Bounds on the outer moments of Fe²⁴⁺ in its 1¹S state

Fe²⁴⁺ has H = −½∇₁² − ½∇₂² − 26/r₁ − 26/r₂ + 1/r₁₂, in atomic units, in the continuum, with a fixed nucleus. ψ is its lowest ¹S state, 1¹S. Enclose ⟨r₁³ + r₂³⟩ and ⟨r₁⁴ + r₂⁴⟩, using Hylleraas trial functions φ: exponentials times polynomials in r₁, r₂ and r₁₂, integrated in interval arithmetic. Bounds are rounded outwards. Widths are taken from the printed bounds; other table entries, intermediate steps and diagnostics use unrounded values.

Temple's L is rounded down. The table's values of τ are rounded up.

Dropping the repulsion lowers every level, so the second ¹S level of Fe²⁴⁺ is above the bare 1s2s energy, β = −338(1 + 1/4) = −845/2 = −422.5. The 252-term function has the energy U = −659.907333202 and variance 0.002142, so Temple gives L = U − 0.002142/237.4 ≈ −659.90734223.

φ = exp(−ζ(r₁ + r₂)), with ζ = 411/16, has E = −ζ² ≈ −659.847656, so by Eckart its angle to the 1¹S state has tan θ ≤ τ = √((E − L)/(β − E)) = √(0.059686/237.35) ≈ 0.01586. Expanding ⟨ψ|A|φ⟩ about either state shows that their means differ by at most τ(Δ + Δ_ψ), with Δ and Δ_ψ the standard deviations of A in φ and ψ. For A ≥ 0, Cauchy–Schwarz also gives Weinhold's ⟨A⟩ ≥ (a − τΔ)²/(a(1 + τ²)). The gap limits Δ_ψ: Aψ holds the excitation energy ½⟨|∇A|²⟩, so Δ_ψ² ≤ ⟨|∇A|²⟩/(2(β − U)). That needs higher moments m_n = ⟨r₁ⁿ⟩. Since H ≥ −338 − 26/r₁, the same identity for r₁^(n/2) gives I m_n ≤ 26m_(n−1) + n²m_(n−2)/8, with the ionization energy I ≥ 321.9. From the largest function's m₁ ≤ 0.05855 and m₂ ≤ 0.004579, m₃ ≤ (26×0.004579 + (9/8)×0.05855)/321.9 ≈ 0.000575, m₄ ≤ (26×0.000575 + 2×0.004579)/321.9 ≈ 7.49×10⁻⁵, m₅ ≤ (26×7.49×10⁻⁵ + (25/8)×0.000575)/321.9 ≈ 1.17×10⁻⁵ and m₆ ≤ (26×1.17×10⁻⁵ + (9/2)×7.49×10⁻⁵)/321.9 ≈ 2.00×10⁻⁶.

For A = r₁³ + r₂³, φ has the mean a = 15/ζ³ ≈ 0.0008850 and mean square 1485/(2ζ⁶) ≈ 2.584×10⁻⁶, so Δ = 0.001342. Here ⟨|∇A|²⟩ = 18m₄, so Δ_ψ² ≤ 9×7.49×10⁻⁵/237.4, and ⟨A⟩ ≤ 0.0008850 + 0.01586×(0.001342 + 0.001685) ≈ 0.00094. From below, ⟨A⟩ ≥ (0.0008850 − 0.01586×0.001342)²/(0.0008850×1.0003) ≈ 0.0008426.

For A = r₁⁴ + r₂⁴, φ has the mean a = 45/ζ⁴ ≈ 0.0001034 and mean square 30375/(2ζ⁸) ≈ 8.011×10⁻⁸, so Δ = 0.0002635. Here ⟨|∇A|²⟩ = 32m₆, so Δ_ψ² ≤ 16×2.00×10⁻⁶/237.4, and ⟨A⟩ ≤ 0.0001034 + 0.01586×(0.0002635 + 0.0003671) ≈ 0.000114. From below, ⟨A⟩ ≥ (0.0001034 − 0.01586×0.0002635)²/(0.0001034×1.0003) ≈ 9.51×10⁻⁵.

Each row takes the same L, and all terms up to a total degree, with the exponents (26, 26) from degree 1 and (31, 31) from degree 6. The coefficients minimize E, but at degree 1 they are then rounded to two digits:
degree | terms | seconds | E − L | τ | ⟨r₁³ + r₂³⟩ in φ | in ψ | ⟨r₁⁴ + r₂⁴⟩ in φ | in ψ
0 | 1 | 0.52 (mostly shared set-up) | 0.0597 | 0.0159 | 0.0008850 | [0.000842, 0.000933] | 0.0001034 | [0.000095, 0.000114]
1 | 3 | 0.068 | 0.0114 | 0.00694 | 0.0008890 | [0.000870, 0.000911] | 0.0001041 | [0.0001004, 0.0001085]
2 | 7 | 0.080 | 0.000939 | 0.00199 | 0.0008967 | [0.000891, 0.000903] | 0.0001055 | [0.0001044, 0.0001069]
3 | 13 | 0.12 | 0.000210 | 0.000942 | 0.0008960 | [0.0008934, 0.0008989] | 0.0001053 | [0.0001048, 0.0001060]
4 | 22 | 0.21 | 6.30×10⁻⁵ | 0.000516 | 0.00089606 | [0.0008946, 0.0008977] | 0.00010536 | [0.00010508, 0.00010569]
6 | 50 | 1.1 | 1.06×10⁻⁵ | 0.000212 | 0.00089606 | [0.0008954, 0.0008968] | 0.00010536 | [0.00010524, 0.00010550]
8 | 95 | 2.4 | 9.30×10⁻⁶ | 0.000198 | 0.00089606 | [0.0008955, 0.0008967] | 0.00010536 | [0.00010524, 0.00010549]
12 | 252 | 15 | 9.02×10⁻⁶ | 0.000195 | 0.00089606 | [0.0008955, 0.0008967] | 0.00010536 | [0.00010525, 0.00010549]

The last intervals are 0.13% and 0.23% of their middles wide. From degree 6 on, most of E − L is Temple's own gap U − L, so that only a better L would help much. The largest function's spreads are 0.00136 and 0.000270, against the bounds on Δ_ψ of 0.00169 and 0.000368. What follows uses the last row. The recursion alone overshoots m₃ about 1.3-fold and m₄ 1.4-fold, but it only enters under a square root and multiplied by τ.